N-representability conditions along a potential curve: starting from one C=C bond and one C–H σ bond of the molecule C=C1CN1S with its C1–C2 bond stretched to 1.50 Å

We compare three geometries.
A. The molecule C₃H₅NS (SMILES C=C1CN1S, with its heavy atoms numbered from the left), with its C1–C2 bond stretched from 1.31 to 1.50 Å. Bond lengths in Å: C1–H7 1.08.
B. The molecule C₃H₅NS, with its C1–C2 bond stretched from 1.31 to 1.75 Å. Bond lengths in Å: C1–H7 1.08.
C. The molecule C₃H₅NS, with its C1–C2 bond stretched from 1.31 to 2.10 Å. Bond lengths in Å: C1–H7 1.08.

We keep 6 electrons in 6 atom-centred combinations of RHF/6-31G* orbitals, and freeze the other 40. They are 1 = sp(C1→H7), 2 = s(H7), 3 = sp(C1→C2), 4 = sp(C2→C1), 5 = p(C1), 6 = p(C2).

H = Σ h_pq E_pq + ½ Σ (pq|rs)(E_pq E_rs − δ_qr E_ps), where E_pq = a_p†a_q + b_p†b_q, and a and b annihilate up and down electrons. Our bounds are for this finite model, defined by these rounded integrals, with h_pq = h_qp, (pq|rs) = (qp|rs) = (rs|pq) and all others zero. Repulsion integrals under 6 were replaced by their mean field. All energies are in millihartree. H leaves out the nuclear repulsion and the frozen electrons' energy, which change with the geometry, so only the gaps can be compared between geometries. Each integral is given at A/B/C.
h11 = −2773/−2685/−2607, h22 = −2065/−2020/−1971, h33 = −2817/−2672/−2490, h44 = −2593/−2430/−2248, h55 = −2490/−2365/−2264, h66 = −2101/−1932/−1709, h12 = −421/−428/−442, h13 = −131/−132/−114, h14 = −30/−28/−6, h15 = 0/0/2, h16 = 0/1/1, h23 = −63/−35/9, h24 = −59/−39/−22, h25 = 1/3/7, h26 = 1/0/0, h34 = −470/−284/−145, h35 = 1/1/2, h36 = 3/3/0, h45 = 2/4/4, h46 = −6/−9/−16, h56 = −113/−57/−35
(11|11) = 815/818/816, (11|22) = 505/506/504, (11|33) = 632/612/602, (11|44) = 375/333/286, (11|55) = 582/569/563, (11|66) = 295/263/226, (22|22) = 817/818/814, (22|33) = 367/361/361, (22|44) = 257/236/210, (22|55) = 366/362/361, (22|66) = 218/200/176, (33|33) = 794/731/667, (33|44) = 512/443/363, (33|55) = 579/545/520, (33|66) = 379/333/278, (44|44) = 834/778/713, (44|55) = 378/336/288, (44|66) = 617/585/554, (55|55) = 561/539/531, (55|66) = 310/277/234, (66|66) = 602/580/564
(12|12) = 14/14/13, (13|13) = 59/59/66, (14|14) = 6/0/0, (15|15) = 64/65/68, (23|23) = 8/8/8, (34|34) = 13/11/8, (35|35) = 63/51/39, (46|46) = 85/82/84, (56|56) = 6/0/0
(11|12) = 6/8/9, (11|13) = 19/11/0, (11|14) = 24/14/0, (11|34) = −18/−23/−28, (11|56) = −15/−14/−9, (22|12) = 22/20/17, (22|13) = 13/0/−11, (22|14) = 15/10/0, (22|23) = −29/−32/−31, (22|24) = 0/−7/−8, (22|34) = −8/−10/−12, (33|12) = −22/−17/−12, (33|13) = 19/26/25, (33|23) = 28/26/21, (33|34) = 8/0/−14, (44|12) = −8/−6/0, (44|13) = 17/23/25, (44|14) = −29/−18/−10, (44|23) = 19/17/14, (44|24) = −6/0/0, (44|34) = 12/0/0, (44|56) = −6/−8/−9, (55|12) = −9/−7/0, (55|13) = 8/6/0, (55|14) = 10/7/0, (55|23) = 14/13/10, (55|34) = −6/−10/−14, (55|56) = −8/−7/0, (66|13) = 13/16/17, (66|14) = −21/−14/−8, (66|23) = 13/11/9, (66|56) = −12/−15/−16
(13|14) = −6/−8/−9, (13|23) = −6/0/0, (15|16) = −6/0/0, (15|25) = 0/0/6, (15|35) = 31/26/19, (15|46) = 8/7/6, (34|56) = 6/0/0, (35|36) = 7/0/0, (35|46) = 21/16/10, (36|46) = 6/0/0

We want one set of conditions that bounds the energy E of the lowest singlet well at all three geometries. Which are needed where? The variational 2-RDM (two-electron reduced density matrix) lower bound, or bootstrap, is a semidefinite program. Its unknowns are the one- and two-body moments (expectation values), and it minimizes ⟨H⟩ under conditions that the true state meets. The moments that it finds, the minimizer, need not be those of any state. They can be taken real, and averaged over spin rotations. We start with the sum rules ⟨N⟩ = 6, ⟨E_pq N⟩ = 6⟨E_pq⟩ and ⟨S²⟩ = 0, and with ⟨O†O⟩ ≥ 0 for every O that removes two electrons (the P condition), adds two (Q) or moves one (G). At each step we try further conditions, going on to larger ones, up to a limit, if none gains much. We shortlist them by their results, and from that list keep the cheapest that lowers the largest gap at least two thirds as much as the best.

For orbital 1, say, α1 = a1†a1, β1 = b1†b1, α1′ = 1 − α1, n1 = E11, q1 = n1 − 1, S1 is its spin, and s1 projects on single occupation. Numbers are computed in floating point unless they are called proved. Proved bounds are rounded outwards. Unproved energies and gains can be off by 1 in their last digit, as we round them so that they add up. Working uses the printed numbers, an expectation value given without working uses the unrounded moments, and a 0 may be a small number rounded.

The upper bounds come from trial states. Their main configurations are given as the number of electrons in each orbital, with their weights rounded down.
At A, the lowest singlet eigenvector is at −10381.011, with 111111 22.5%, 201111 10.4%, 110211 9.0%, 112011 7.4%, 111120 6.2%, 021111 5.9%.
At B, the lowest singlet eigenvector is at −9651.153, with 111111 25.4%, 201111 11.9%, 110211 9.3%, 021111 6.6%, 112011 6.3%, 111120 5.7%.
At C, the lowest singlet eigenvector is at −9012.957, with 111111 26.2%, 201111 12.5%, 110211 9.0%, 110220 9.0%, 021111 6.6%, 111120 5.9%.

Step 1. P, Q and G leave gaps of 5.096, 7.568 and 10.807.

We look at A. We show a few of the moments, rounded, in units of 10⁻⁴. We mostly pick ones that differ a lot from the trial state's, or that a test below depends on.
moment | meaning | trial state | minimizer
S1·S2 | spin correlation of sp(C1→H7) and s(H7) | −4311 | −4379
S1·S5 | spin correlation of sp(C1→H7) and p(C1) | 194 | 287
S1·S6 | spin correlation of sp(C1→H7) and p(C2) | −208 | −299
S2·S5 | spin correlation of s(H7) and p(C1) | −208 | −303
S2·S6 | spin correlation of s(H7) and p(C2) | 193 | 278
E31 | an electron from sp(C1→H7) to sp(C1→C2) | −18 | −20
E31² | a pair from sp(C1→H7) to sp(C1→C2) | −60 | −153
Against the trial state, the minimizer changes the terms of H that move no electrons by −9.78. Among the others, it saves most on moving an electron from sp(C1→H7) to sp(C1→C2) (−0.69), then a pair from sp(C1→H7) to sp(C1→C2) (−0.55), then two electrons from sp(C1→H7) and sp(C1→C2) to p(C1) (−0.35).

To find the numbered tests, we scan thousands of simple inequalities at the minimizer, and pick a few that it breaks, favouring short ones with a large estimated gain.

(1) An odd number of electrons in p(C2) leaves a net spin. With Y = q6 and T = 2 S1 + 2 S2 + S6, Y + 2Tz is odd, so its square is at least 1, and averaging over rotations gives 3Y² + 4T² ≥ 3.
⟨Y²⟩ = ⟨1 − s6⟩ = 10000 − 6824 = 3176
⟨T²⟩ = ⟨3 s1 + 3 s2 + ¾ s6 + 8 S1·S2 + 4 S1·S6 + 4 S2·S6⟩ = 3(5844) + 3(5849) + ¾(6824) + 8(−4379) + 4(−299) + 4(278) = 5081
⟨3Y² + 4T² − 3⟩ = 3(3176) + 4(5081) − 30000 = −148, which is impossible. The trial state gives 354. Mixing in 148/502 ≈ 29% of the trial state would repair it, so alone it can close at most that much of the gap.

We look at B.
moment | meaning | trial state | minimizer
S1·S2 | spin correlation of sp(C1→H7) and s(H7) | −4288 | −4365
S1·S5 | spin correlation of sp(C1→H7) and p(C1) | 220 | 335
S2·S5 | spin correlation of s(H7) and p(C1) | −233 | −356
E31 | an electron from sp(C1→H7) to sp(C1→C2) | 238 | 233
E31² | a pair from sp(C1→H7) to sp(C1→C2) | −72 | −211
Against the trial state, the minimizer changes the terms of H that move no electrons by −13.47. Among the others, it saves most on moving a pair from sp(C1→H7) to sp(C1→C2) (−0.82), then an electron from sp(C1→H7) to sp(C1→C2) (−0.79), then two electrons from sp(C1→H7) to sp(C1→C2) and sp(C2→C1) (−0.35).

Erdahl's T1 condition is ⟨O†O + OO†⟩ ≥ 0 for any sum O of products of three annihilators. The three-body terms cancel.
(2) This tests the amplitude for moving two electrons from s(H7) and p(C1) to sp(C1→H7) and p(C2) with the T1 operators u = a1a2b5, v = b1a2a5 and w = a1b1a6, writing (u,v) for ⟨u†v + vu†⟩.
(u,u) = ⟨α1α2β5 + α1′α2′β5′⟩ = ⟨¼ + ¼ q1q2 + ¼ q1q5 + ¼ q2q5 + ⅓ S1·S2 − ⅓ S1·S5 − ⅓ S2·S5⟩ = 2500 + ¼(−4148) + ¼(63) + ¼(−70) + ⅓(−4365) − ⅓(335) − ⅓(−356) = 13.25
(v,v) = ⟨β1α2α5 + β1′α2′α5′⟩ = ⟨¼ + ¼ q1q2 + ¼ q1q5 + ¼ q2q5 − ⅓ S1·S2 − ⅓ S1·S5 + ⅓ S2·S5⟩ = 2500 + ¼(−4148) + ¼(63) + ¼(−70) − ⅓(−4365) − ⅓(335) + ⅓(−356) ≈ 2686
(w,w) = ⟨α1β1α6 + α1′β1′α6′⟩ = ⟨½ − ½ s1 + ½ q1q6⟩ = 5000 − ½(5827) + ½(−71) = 2051
(u,v) = ⟨−a1†b5†b1a5⟩ = ⟨⅔ S1·S5⟩ = ⅔(335) ≈ 223
(u,w) = ⟨−a6†b1†b5a2⟩ = ⟨−⅙ E12E65 − ⅓ E62E15⟩ = −⅙(8475) − ⅓(−3928) ≈ −103
(v,w) = ⟨−a1†a6†a5a2⟩ = ⟨−⅙ E12E65 + ⅙ E62E15⟩ = −⅙(8475) + ⅙(−3928) ≈ −2067
For O = 18u − 3v − 2w, (O,O) = 324(13.25) + 9(2686) + 4(2051) − 108(223) − 72(−103) + 12(−2067) = −4801, which is impossible. The trial state gives 2716.

We look at C.
moment | meaning | trial state | minimizer
q5q6 | excess electrons in p(C1) times excess electrons in p(C2) | −2989 | −3033
S1·S2 | spin correlation of sp(C1→H7) and s(H7) | −4241 | −4343
S1·S5 | spin correlation of sp(C1→H7) and p(C1) | 230 | 388
S2·S5 | spin correlation of s(H7) and p(C1) | −238 | −403
E64² | a pair from sp(C2→C1) to p(C2) | −396 | −542
Against the trial state, the minimizer changes the terms of H that move no electrons by −17.16. Among the others, it saves most on moving a pair from sp(C2→C1) to p(C2) (−1.23), then a pair from sp(C1→H7) to sp(C1→C2) (−1.18), then an electron from sp(C1→H7) to sp(C1→C2) (−0.79).

(3) This tests the amplitude for moving an electron from sp(C1→C2) to sp(C2→C1) with the T1 operators u = a1a2b3, v = a1a2b4 and w = a1a5b5.
(u,u) = ⟨α1α2β3 + α1′α2′β3′⟩ = ⟨¼ + ¼ q1q2 + ¼ q1q3 + ¼ q2q3 + ⅓ S1·S2 − ⅓ S1·S3 − ⅓ S2·S3⟩ = −3, which is already impossible
(v,v) = ⟨α1α2β4 + α1′α2′β4′⟩ = ⟨¼ + ¼ q1q2 + ¼ q1q4 + ¼ q2q4 + ⅓ S1·S2 − ⅓ S1·S4 − ⅓ S2·S4⟩ = 27
(w,w) = ⟨α1α5β5 + α1′α5′β5′⟩ = ⟨½ − ½ s5 + ½ q1q5⟩ = 1647
(u,v) = ⟨−b4†b3 + b4†b3α1 + b4†b3α2⟩ = ⟨⅙ E43 + ⅓ E43q1 + ⅓ E43q2 + ⅙ E13E41 + ⅙ E23E42⟩ = 44
(u,w) = ⟨a5†b5†b3a2⟩ = ⟨½ E52E53⟩ = 59
(v,w) = ⟨a5†b5†b4a2⟩ = ⟨½ E52E54⟩ = −38
For O = 13u − 9v − w, (O,O) = 169(−3) + 81(27) + 1647 − 234(44) − 26(59) + 18(−38) = −9187, which is impossible. The trial state gives 4319. So alone it can close at most 9187/13506 ≈ 68% of the gap.

(4) X = −q5 − q6, or 2 less the electrons in p(C1) and p(C2), takes integer values, so X² ≥ X.
⟨X⟩ = ⟨−q5 − q6⟩ = −2292 − (−2367) = 75
⟨X²⟩ = ⟨2 − s5 − s6 + 2 q5q6⟩ = 20000 − 6964 − 6943 + 2(−3033) = 27
⟨½X(X − 1)⟩ = ½(27) − ½(75) = −24, which is impossible. The trial state gives 85.

T2 is like T1, but for products of a creator followed by two annihilators. Braces limit O to some orbitals. Three sets in braces give the orbitals for each of O's three factors. Doublet or quartet limits O to that spin. We can ask that a few orbitals have a positive reduced density matrix, with only the electron numbers and spins that the other orbitals can complete. Its higher moments are new unknowns, shared with any other condition on those orbitals.
A condition's cost is its number of Lagrange multipliers: one for an equation or inequality, and r(r + 1)/2 for each spin block with r rows, which makes 2034 for P, Q and G. Its gain is the rise in the bound when we add it and solve again.
To search for good orbitals for a type of condition, we estimate the gains of many choices at one geometry, solve with up to three of the most promising, and list the best at that geometry. Other candidates may just take the orbitals of a numbered test. In all we solve with 23 conditions, and list 13.
condition | cost | gain at A | gain at B | gain at C | largest gap
(1) alone | 1 | 0.101 | 0.008 | 0.000 | 10.807
(3) alone | 1 | 0.014 | 0.096 | 0.333 | 10.474
(3) with any coefficients | 6 | 0.121 | 0.129 | 0.391 | 10.416
(4) for every choice of orbitals | 15 | 0.000 | 0.002 | 0.055 | 10.752
T1 on {1}{1,2}{5,6} | 24 | 0.561 | 0.305 | 0.134 | 10.673
T2 on {1,2} | 39 | 0.000 | 0.000 | 0.000 | 10.807
quartet T1 on {1,3,4,5,6} | 55 | 0.424 | 0.569 | 0.857 | 9.950
(1) for every choice of orbitals | 60 | 0.113 | 0.008 | 0.000 | 10.807
T2 on {1,3,4}†{5,6}{5,6} | 84 | 0.217 | 0.696 | 0.705 | 10.102
density matrix of {4,5,6} | 105 | 0.139 | 0.655 | 1.575 | 9.232
T2 on {1,2,3,4}†{5,6}{5,6} | 146 | 0.318 | 0.840 | 0.793 | 10.014
T1 on {1,2,5,6} | 220 | 1.049 | 0.727 | 0.529 | 10.278
T1 on {3,4,5,6} | 220 | 0.709 | 1.539 | 2.886 | 7.921
We keep T1 on {3,4,5,6}, and the gaps become 4.387, 6.029 and 7.921.

Step 2. The largest gap is at C.
moment | meaning | trial state | minimizer
S1·S2 | spin correlation of sp(C1→H7) and s(H7) | −4241 | −4339
S1·S5 | spin correlation of sp(C1→H7) and p(C1) | 230 | 368
S2·S5 | spin correlation of s(H7) and p(C1) | −238 | −390
E31 | an electron from sp(C1→H7) to sp(C1→C2) | 414 | 431
E31² | a pair from sp(C1→H7) to sp(C1→C2) | −110 | −318

(5) This tests the amplitude for moving an electron from sp(C1→H7) to sp(C1→C2) with the T1 operators u = a1a2a5, v = a1a2a6 and w = a2a3a5.
(u,u) = ⟨α1α2α5 + α1′α2′α5′⟩ = ⟨¼ + ¼ q1q2 + ¼ q1q5 + ¼ q2q5 + ⅓ S1·S2 + ⅓ S1·S5 + ⅓ S2·S5⟩ = 10
(v,v) = ⟨α1α2α6 + α1′α2′α6′⟩ = ⟨¼ + ¼ q1q2 + ¼ q1q6 + ¼ q2q6 + ⅓ S1·S2 + ⅓ S1·S6 + ⅓ S2·S6⟩ = 11
(w,w) = ⟨α2α3α5 + α2′α3′α5′⟩ = ⟨¼ + ¼ q2q3 + ¼ q2q5 + ¼ q3q5 + ⅓ S2·S3 + ⅓ S2·S5 + ⅓ S3·S5⟩ = 2214
(u,v) = ⟨−a6†a5 + a6†a5α1 + a6†a5α2⟩ = ⟨−⅙ E65 + ⅙ E65q1 + ⅙ E65q2 − ⅙ E15E61 − ⅙ E25E62⟩ = 2
(u,w) = ⟨a3†a1 − a3†a1α2 − a3†a1α5⟩ = ⟨⅙ E31 − ⅙ E31q2 − ⅙ E31q5 + ⅙ E21E32 + ⅙ E51E35⟩ = −257
(v,w) = ⟨−a1†a6†a5a3⟩ = ⟨−⅙ E13E65 + ⅙ E63E15⟩ = −164
For O = 7u + 4v + w, (O,O) = 49(10) + 16(11) + 2214 + 56(2) + 14(−257) + 8(−164) = −1918, which is impossible. The trial state gives 895.

T2′ extends T2 by letting each of its two squares add its own single annihilators, on any of the same orbitals, to O.
We solve with 28 conditions, and list 12.
condition | cost | gain at A | gain at B | gain at C | largest gap
(5) with any coefficients | 6 | 0.065 | 0.390 | 0.426 | 7.495
T1 on {2}{1,3}{5,6} | 46 | 0.568 | 0.647 | 0.771 | 7.150
T2 on {1,2,3,4}†{2}{1,2} | 88 | 0.150 | 0.301 | 0.493 | 7.428
density matrix of {1,2,3} | 105 | 0.396 | 0.739 | 1.291 | 6.630
quartet T1 | 210 | 0.503 | 0.876 | 1.115 | 6.806
T1 on {1,2,5,6} | 220 | 0.780 | 0.449 | 0.225 | 7.696
quartet T2 on {1,2,3,4}†{1,5,6}{2,5,6} | 300 | 0.845 | 0.793 | 0.535 | 7.386
quartet T2 on {2,3,4,5}†{3,5,6}{4,5,6} | 300 | 0.198 | 0.389 | 0.654 | 7.267
T2′ on {1,2,3} | 606 | 0.247 | 0.573 | 0.998 | 6.923
T2 on {1,2,3,4}†{1,2,3}{1,2,3} | 744 | 0.883 | 1.303 | 1.975 | 5.946
T1 on {1,2,3,4,5} | 875 | 1.596 | 2.202 | 3.350 | 4.571
T2′ on {1,2,3,4}†{1,2}{1,2,3} | 898 | 1.095 | 1.448 | 2.141 | 5.780
We keep T1 on {1,2,3,4,5}, and the gaps become 2.791, 3.827 and 4.571.

Step 3. The largest gap is at C.
moment | meaning | trial state | minimizer
S1·S6 | spin correlation of sp(C1→H7) and p(C2) | −249 | −314
S2·S5 | spin correlation of s(H7) and p(C1) | −238 | −307
S2·S6 | spin correlation of s(H7) and p(C2) | 217 | 286
E31 | an electron from sp(C1→H7) to sp(C1→C2) | 414 | 486
E65q2 | an electron from p(C1) to p(C2), times excess electrons in s(H7) | −1075 | −1144

(6) This tests the amplitude for moving two electrons from sp(C2→C1) and p(C1) to s(H7) and p(C2) with the T1 operators u = a1a2a6, v = a1a2a5 and w = a1a4a5.
(u,u) = ⟨α1α2α6 + α1′α2′α6′⟩ = ⟨¼ + ¼ q1q2 + ¼ q1q6 + ¼ q2q6 + ⅓ S1·S2 + ⅓ S1·S6 + ⅓ S2·S6⟩ = 17
(v,v) = ⟨α1α2α5 + α1′α2′α5′⟩ = ⟨¼ + ¼ q1q2 + ¼ q1q5 + ¼ q2q5 + ⅓ S1·S2 + ⅓ S1·S5 + ⅓ S2·S5⟩ = 26
(w,w) = ⟨α1α4α5 + α1′α4′α5′⟩ = ⟨¼ + ¼ q1q4 + ¼ q1q5 + ¼ q4q5 + ⅓ S1·S4 + ⅓ S1·S5 + ⅓ S4·S5⟩ = 2840
(u,v) = ⟨−a6†a5 + a6†a5α1 + a6†a5α2⟩ = ⟨−⅙ E65 + ⅙ E65q1 + ⅙ E65q2 − ⅙ E15E61 − ⅙ E25E62⟩ = 2
(u,w) = ⟨a2†a6†a5a4⟩ = ⟨⅙ E24E65 − ⅙ E64E25⟩ = −223
(v,w) = ⟨−a4†a2 + a4†a2α1 + a4†a2α5⟩ = ⟨−⅙ E42 + ⅙ E42q1 + ⅙ E42q5 − ⅙ E12E41 − ⅙ E52E45⟩ = −242
For O = 7u + 6v + w, (O,O) = 49(17) + 36(26) + 2840 + 84(2) + 14(−223) + 12(−242) = −1249, which is impossible. The trial state gives 640. So alone it can close at most 1249/1889 ≈ 66% of the gap.

We solve with 16 conditions, and list 9.
condition | cost | gain at A | gain at B | gain at C | largest gap
(6) alone | 1 | 0.000 | 0.004 | 0.059 | 4.512
quartet T1 | 210 | 0.221 | 0.148 | 0.178 | 4.393
T2 on {1,2,5} | 423 | 0.059 | 0.034 | 0.004 | 4.567
quartet T2 on {1,3,4,5,6}†{3,5,6}{4,5,6} | 465 | 0.040 | 0.069 | 0.162 | 4.409
quartet T2 on {1,2,3,4,5,6}†{1,5,6}{2,5,6} | 666 | 0.397 | 0.289 | 0.070 | 4.501
density matrix of {1,4,5,6} | 860 | 0.914 | 1.209 | 1.115 | 3.456
T1 on {1,3,4,5,6} | 875 | 0.409 | 0.827 | 1.162 | 3.409
quartet T2 on {1,3,4,5,6} | 1275 | 0.506 | 0.866 | 1.071 | 3.500
all of T1 | 2695 | 1.758 | 2.151 | 2.372 | 2.199
We keep all of T1, and the gaps become 1.033, 1.676 and 2.199.

Step 4. The largest gap is at C.
moment | meaning | trial state | minimizer
q3 | excess electrons in sp(C1→C2) | −2479 | −2392
q5 | excess electrons in p(C1) | 2331 | 2235
S2·S5 | spin correlation of s(H7) and p(C1) | −238 | −267
E31 | an electron from sp(C1→H7) to sp(C1→C2) | 414 | 436
E51² | a pair from sp(C1→H7) to p(C1) | −27 | −46

We solve with 15 conditions, and list 7.
condition | cost | gain at A | gain at B | gain at C | largest gap
quartet T1 | 210 | 0.000 | 0.000 | 0.000 | 2.199
T2 on {1,2,3} | 423 | 0.000 | 0.000 | 0.000 | 2.199
T1 on {1,2,3,4,6} | 875 | 0.000 | 0.000 | 0.000 | 2.199
quartet T2 on {1,2,3,4,5,6}†{1,3,4,6}{2,3,4,6} | 1830 | 0.066 | 0.175 | 0.106 | 2.093
T2′ on {1,3,4,6} | 2928 | 0.049 | 0.127 | 0.257 | 1.942
quartet T2 | 4095 | 0.188 | 0.305 | 0.292 | 1.907
T2′ on {1,2,3,4,5,6}†{3,4,5,6}{1,3,4,5,6} | 14076 | 0.583 | 0.963 | 1.116 | 1.083
We keep T2′ on {1,2,3,4,5,6}†{3,4,5,6}{1,3,4,5,6}, and the gaps become 0.450, 0.713 and 1.083.

The non-parallelity error, the largest gap less the smallest, has gone from 5.711 to 0.633. For comparison, P, Q and G would leave 1.033, 1.676 and 2.199 with all of T1 at a cost of 2695, or 0.163, 0.348 and 0.545 with all of T2′ at a cost of 30201.

For the conditions that we kept, the Lagrange multipliers write H as a constant plus terms with nonnegative expectation values (a sum-of-squares certificate, too long to print). Rounding them and the trial states, checking in exact arithmetic and rounding the result outwards proves −10381.461 ≤ E(A) ≤ −10381.010, −9651.866 ≤ E(B) ≤ −9651.152 and −9014.041 ≤ E(C) ≤ −9012.957.
Evaluating the certificate in the trial state shows where the remaining gap at C is, rounded so as to add up: 0.021 in P, 0.019 in Q, 0.397 in G, 0.273 in all of T1 and 0.373 in T2′ on {1,2,3,4,5,6}†{3,4,5,6}{1,3,4,5,6}. The other conditions have under 0.001 each.